Enclosing the natural occupation numbers of cyclobutenedione

Cyclobutenedione, C₄H₂O₂, is the planar ring C(O)–C(O)–CH–CH, numbered 1 to 4 in that order, with O5 on C1 and O6 on C2. The ring atoms lie on a circle in the yz plane, with z pointing from its centre to the middle of C1–C2 and numbers increasing from +z towards +y, and outside bonds are radial. Its bonds, and their symmetric copies, are C1–C2 = 1.58, C2–C3 = 1.51, C3–C4 = 1.36, C1–O5 = 1.19 and C–H = 1.09 Å. Ĥ is the Coulomb Hamiltonian of 6 π electrons (36 more are frozen) in 6 orbitals: π₁² π₂² π₃² of Hartree–Fock (RHF) in cc-pVDZ, and the 3 virtual π combinations closest to the STO-3G space. Its rounded integrals define a finite-basis problem, not the continuum one. Energies are in mEh, with totals counted from E(RHF) = −302.320 Eh. The Fock levels are π₁ −612 (23% each on C1 and C2), π₂ −539 (34% each on O5 and O6), π₃ −425 (37% each on C3 and C4), π₄ 151 (33% each on C3 and C4), π₅ 177 (27% each on C1 and C2) and π₆ 392 (25% each on C1 and C2). Percentages are uncertified weights of orbitals on atoms and, below, of vectors in excitations i → a of the RHF determinant (only the largest are listed).

ψ is the lowest of 92 ¹A₁ states (in C₂v), and n₁ ≥ … ≥ n₆ are the eigenvalues of its spin-summed one-electron density matrix. Given sharp floors L under its energy and β under the next level, bound them from the energies E and occupations of trial states φ: the normalized Møller–Plesset wavefunctions through a given order. Bounds are rounded outwards. Widths are taken from the printed bounds; other table entries, intermediate steps and diagnostics use unrounded values.

As an exception, sums of occupations come from their rounded bounds. The margin (±) from Weyl's inequality is rounded up.

The second ¹A₁ level (40% π₃ → π₅), rounded down, is β = 286. A verified Cholesky factorization of Ĥ − β plus a rank-one term proves that only ψ lies below it (this step needs the whole matrix, and is not timed below). A converged Temple bound gives L ≈ −76.413. By Eckart, the angle between φ and ψ has sin²θ ≤ (E − L)/(β − L). Half of any orbital's occupation is a probability, sin²α, and no measurement separates two states by more than their angle, so α moves by at most θ. By min–max this holds for each n_k.

Order 2 lies 4.1143 above L, so θ ≤ arcsin √(4.1143/362.413) ≈ 0.1068. Its n₄ = 0.0489 has α = 0.1570, so ψ's lies between 2 sin²(0.1570 − θ) and 2 sin²(0.1570 + θ), in [0.005, 0.136]. Its n₃ = 1.9528 has α = 1.4166, so ψ's lies between 2 sin²(1.4166 − θ) and 2 sin²(1.4166 + θ), in [1.866, 1.996]. Weyl's inequality with the trace distance gives only n₄ = 0.0489 ± 0.214, which does not even prove it positive. The last column divides by the uncertified true n₄ = 0.0786.
φ | dimension | ms to find φ | E − L | θ ≤ | true θ (uncertified) | n₃ of φ | of ψ | n₄ of φ | of ψ | width/n₄
RHF | 1 | <0.1 | 76.4 | 0.478 | 0.31 | 2 | [1.578, 2] | 0 | [0, 0.422] | 5.4
order 1 | 30 | 0.2 | 16.0 | 0.212 | 0.15 | 1.9762 | [1.800, 2] | 0.0241 | [0, 0.201] | 2.6
order 2 | 87 | 0.3 | 4.11 | 0.107 | 0.079 | 1.9528 | [1.866, 1.996] | 0.0489 | [0.005, 0.136] | 1.7
order 3 | 92 | 0.4 | 1.13 | 0.0558 | 0.041 | 1.9388 | [1.894, 1.972] | 0.0636 | [0.030, 0.109] | 1.0
order 4 | 92 | 0.5 | 0.312 | 0.0294 | 0.020 | 1.9313 | [1.908, 1.952] | 0.0714 | [0.051, 0.095] | 0.56
order 6 | 92 | 0.6 | 0.0226 | 0.00791 | 0.0050 | 1.9257 | [1.919, 1.932] | 0.0772 | [0.071, 0.084] | 0.17
order 8 | 92 | 0.8 | 0.00144 | 0.00200 | 0.0013 | 1.9245 | [1.9230, 1.9261] | 0.0784 | [0.0768, 0.0800] | 0.041

With order 8's θ ≤ 0.00200:
occupation | φ's natural orbital | in φ | α | in ψ
n₁ | 96% π₁ | 1.9539 | 1.4183 | [1.9526, 1.9551]
n₂ | 100% π₂ | 1.9406 | 1.3976 | [1.9392, 1.9420]
n₃ | 96% π₃ | 1.9245 | 1.3753 | [1.9230, 1.9261]
n₄ | 100% π₄ | 0.0784 | 0.1993 | [0.0768, 0.0800]
n₅ | 100% π₅ | 0.0652 | 0.1815 | [0.0637, 0.0666]
n₆ | 100% π₆ | 0.0374 | 0.1372 | [0.0363, 0.0385]

The weak occupations, from n₄ on, add up to [0.1768, 0.1851], while 6 less the others gives [0.1768, 0.1852]. Between 0.02 and 1.98, a common rule for choosing active orbitals, lie n₁ to n₆, and provably no others. Lowering L by 0.1 would widen n₄ to [0.065, 0.092], by 1 to [0.042, 0.125] and by 10 to [0.002, 0.254].